Order of two Bloch levels at Γ in a base-centred orthorhombic lattice with space group Ccce

A particle in the infinite continuum has H = −∇² + V, with

V = −5 C₁ + 2.5 C₂
C₁ = cos x sin y sin z
C₂ = sin 2x sin 2y cos z

The coordinates are the phases bᵢ·r of the conventional cell's reciprocal basis, so ∇² = ∂x² + 1.5∂y² + 2∂z², with energies in units of ħ²b₁²/2m. Reciprocal vectors G = (h, j, l) have integer entries with h + j even, and |G|² = h² + 1.5j² + 2l².

At Bloch vector k = (0, 0, 0), sector A is even under (x, y, z) → (x + π, y, −z), and odd under (−x + π, y, z + π) and (x, −y, z + π). Sector B is odd under (−x + π, y, z + π), (−x, −y, −z) and (x, −y, z + π). Bound their lowest levels, E_A and E_B, and Δ = E_B − E_A.

Bounds are rounded outwards (lower ones down, upper ones up). Percentages, and bounds on Δ for this V, come from the printed numbers.

Term by term V ≥ −(5×1 + 2.5×1) = −7.5, and subdividing the cell proves V ≥ v = −5.01.

Sector A has symmetrized waves of kinetic energy 2, 4.5, 6, …, of which 19 are needed.

function | kinetic energy t | mean square
f₁ = cos z | 2 | 1/2
f₂ = sin x cos y sin z | 4.5 | 1/8
f₃ = cos 2x cos z | 6 | 1/4
f₄ = cos 2y cos z | 8 | 1/4
f₅ = sin 2x sin 2y | 10 | 1/4
f₆ = cos x sin y sin 2z | 10.5 | 1/8
f₇ = cos 2x cos 2y cos z | 12 | 1/8
f₈ = sin 3x cos y sin z | 12.5 | 1/8
f₉ = sin x cos 3y sin z | 16.5 | 1/8
f₁₀ = sin 2x sin 2y cos 2z | 18 | 1/8
f₁₁ = cos 3z | 18 | 1/2
f₁₂ = sin x cos y sin 3z | 20.5 | 1/8
f₁₃ = cos 2x cos 3z | 22 | 1/4
f₁₄ = cos 2y cos 3z | 24 | 1/4
f₁₅ = sin 3x cos 3y sin z | 24.5 | 1/8
f₁₆ = cos 2x cos 2y cos 3z | 28 | 1/8
f₁₇ = sin 3x cos y sin 3z | 28.5 | 1/8
f₁₈ = sin x cos 3y sin 3z | 32.5 | 1/8
f₁₉ = sin 3x cos 3y sin 3z | 40.5 | 1/8

C₁f₁ = (1/2) f₆
C₂f₁ = (1/2) f₅ + (1/2) f₁₀
Vf₁ = 1.25 f₅ − 2.5 f₆ + 1.25 f₁₀
C₁f₆ = (1/8) f₁ + (1/8) f₃ − (1/8) f₄ − (1/8) f₇ − (1/8) f₁₁ − (1/8) f₁₃ + (1/8) f₁₄ + (1/8) f₁₆
C₂f₆ = (1/8) f₂ + (1/8) f₈ − (1/8) f₉ + (1/8) f₁₂ − (1/8) f₁₅ + (1/8) f₁₇ − (1/8) f₁₈ − (1/8) f₁₉
Vf₆ = −0.625 f₁ + 0.3125 f₂ − 0.625 f₃ + 0.625 f₄ + 0.625 f₇ + 0.3125 f₈ − 0.3125 f₉ + 0.625 f₁₁ + 0.3125 f₁₂ + 0.625 f₁₃ − 0.625 f₁₄ − 0.3125 f₁₅ − 0.625 f₁₆ + 0.3125 f₁₇ − 0.3125 f₁₈ − 0.3125 f₁₉

So f₁ has energy θ = 2, and squared couplings (after normalization) w₅ = 1.25²/2 = 0.78125, w₆ = 2.5²/4 = 1.5625 and w₁₀ = 1.25²/4 = 0.390625. Orthogonal to f₁ and f₆, H ≥ t + v ≥ 4.5 − 5.01 = −0.51. So E = −0.53 is a lower bound if the Schur complement of H − E on f₁ and f₆ is nonnegative. Each other function lowers that by at most the product of its couplings over t + v − E, which leaves 1/2 × [[a, b], [b, c]], with
a = 2.53 − 0.78125/5.52 − 0.390625/13.52 ≥ 2.359
c = 2.7575 − (25/1024)/0.02 − 0.1953125/1.52 − 0.1953125/3.52 − (25/256)/7.52 − (25/1024)/8.02 − (25/1024)/12.02 − 0.390625/13.52 − (25/1024)/16.02 − 0.1953125/17.52 − 0.1953125/19.52 − (25/1024)/20.02 − (25/256)/23.52 − (25/1024)/24.02 − (25/1024)/28.02 − (25/1024)/36.02 ≥ 1.275
b = −0.625
As a > 0 and ac ≥ b², E_A ≥ −0.53. From above, f₁ + u f₆ has energy (2 − 1.25 u + 2.625 u²)/(1 + 0.25 u²), and u = 0.29 gives E_A ≤ 1.82.

Sector B starts at t = 2, 2.5, 4.5, …, of which eleven are needed.

function | t | mean square
g₁ = sin z | 2 | 1/2
g₂ = cos x sin y | 2.5 | 1/4
g₃ = sin x cos y cos z | 4.5 | 1/8
g₄ = cos 2x sin z | 6 | 1/4
g₅ = cos 2y sin z | 8 | 1/4
g₆ = cos x sin y cos 2z | 10.5 | 1/8
g₇ = cos 2x cos 2y sin z | 12 | 1/8
g₈ = sin 3x cos y cos z | 12.5 | 1/8
g₉ = sin x cos 3y cos z | 16.5 | 1/8
g₁₀ = sin 2x sin 2y sin 2z | 18 | 1/8
g₁₁ = sin 3x cos 3y cos z | 24.5 | 1/8

C₁g₁ = (1/2) g₂ − (1/2) g₆
C₂g₁ = (1/2) g₁₀
Vg₁ = −2.5 g₂ + 2.5 g₆ + 1.25 g₁₀
C₁g₂ = (1/4) g₁ + (1/4) g₄ − (1/4) g₅ − (1/4) g₇
C₂g₂ = (1/4) g₃ + (1/4) g₈ − (1/4) g₉ − (1/4) g₁₁
Vg₂ = −1.25 g₁ + 0.625 g₃ − 1.25 g₄ + 1.25 g₅ + 1.25 g₇ + 0.625 g₈ − 0.625 g₉ − 0.625 g₁₁

Here θ = 2, and w₂ = 2.5²/2 = 3.125, w₆ = 2.5²/4 = 1.5625 and w₁₀ = 1.25²/4 = 0.390625. Keeping g₁ and g₂, with E = −0.82 below 4.5 − 5.01:
a = 2.82 − 1.5625/6.31 − 0.390625/13.81 ≥ 2.544
c = 1.66 − (25/256)/0.31 − 0.78125/1.81 − 0.78125/3.81 − 0.390625/7.81 − (25/256)/8.31 − (25/256)/12.31 − (25/256)/20.31 ≥ 0.633
b = −1.25
As a > 0 and ac ≥ b², E_B ≥ −0.82. From above, g₁ + u g₂ has energy (2 − 2.5 u + 1.25 u²)/(1 + 0.5 u²), and u = 1.2 gives E_B ≤ 0.47.

So far −2.64 ≤ Δ ≤ 1, which leaves the order open. Now let P project on a sector's n functions of least kinetic energy, listed above or not. Ritz's upper bound ignores the rest. Schur's lower bound keeps the couplings to them, but lowers V to −5.01 among them. Aronszajn's lowers W = V + 5.01 ≥ 0 to WP(PWP)⁻¹PW, and also bounds the second level, which Temple's inequality needs.

sector | n | Ritz (upper) | Schur | Aronszajn | Temple | (upper − best lower)/splitting | time
A | 1 | 2.00 | −0.52 | −0.52 | no bound | 153% | 4 ms
A | 3 | 2.00 | 1.33 | 1.42 | −0.77 | 35% | 4 ms
A | 7 | 1.714 | 1.669 | 1.671 | 1.519 | 2.6% | 5 ms
A | 16 | 1.6869 | 1.6833 | 1.6834 | 1.6605 | 0.21% | 5 ms
A | 36 | 1.68429 | 1.68401 | 1.68402 | 1.68072 | 0.016% | 9 ms
A | 80 | 1.68405019 | 1.68404976 | 1.68404976 | 1.68403994 | 2.6×10⁻⁵% | 19 ms
B | 1 | 2.00 | −3.15 | −2.58 | no bound | 277% | 4 ms
B | 3 | 0.45 | −0.55 | −0.32 | −2.99 | 47% | 4 ms
B | 7 | 0.11 | −0.01 | 0.00 | −0.21 | 6.7% | 5 ms
B | 16 | 0.0388 | 0.0303 | 0.0306 | −0.0105 | 0.50% | 5 ms
B | 36 | 0.03204 | 0.03189 | 0.03189 | 0.03048 | 0.0091% | 9 ms
B | 80 | 0.03190947 | 0.03190882 | 0.03190882 | 0.03189727 | 3.9×10⁻⁵% | 19 ms

Hence −1.65214137 ≤ Δ ≤ −1.65214029, and B is lower. Among all the levels at this k (uncertified), E_A is band 3 and E_B is band 2.

First-order perturbation theory gives Δ = 0, missing the splitting. Second order gives 2 − 0.78125/8 − 1.5625/8.5 − 0.390625/16 ≈ 1.6941 for A, which is provably too high, by about 0.61% of |Δ|. For B it gives 2 − 3.125/0.5 − 1.5625/8.5 − 0.390625/16 ≈ −4.4582, which is provably too low, by about 272% of |Δ|.

By Hellmann–Feynman, ⟨C⟩ is a level's slope in that term's amplitude. Every term has mean 0 in f₁ and g₁. The means in the converged states are uncertified, and the last column is proved.

term | mean in state A | in state B | Δ without the term
C₁ | 0.08 | 0.50 | [0.0968, 0.0969]
C₂ | −0.10 | −0.03 | [−1.74, −1.73]

Removing C₁ reverses the order.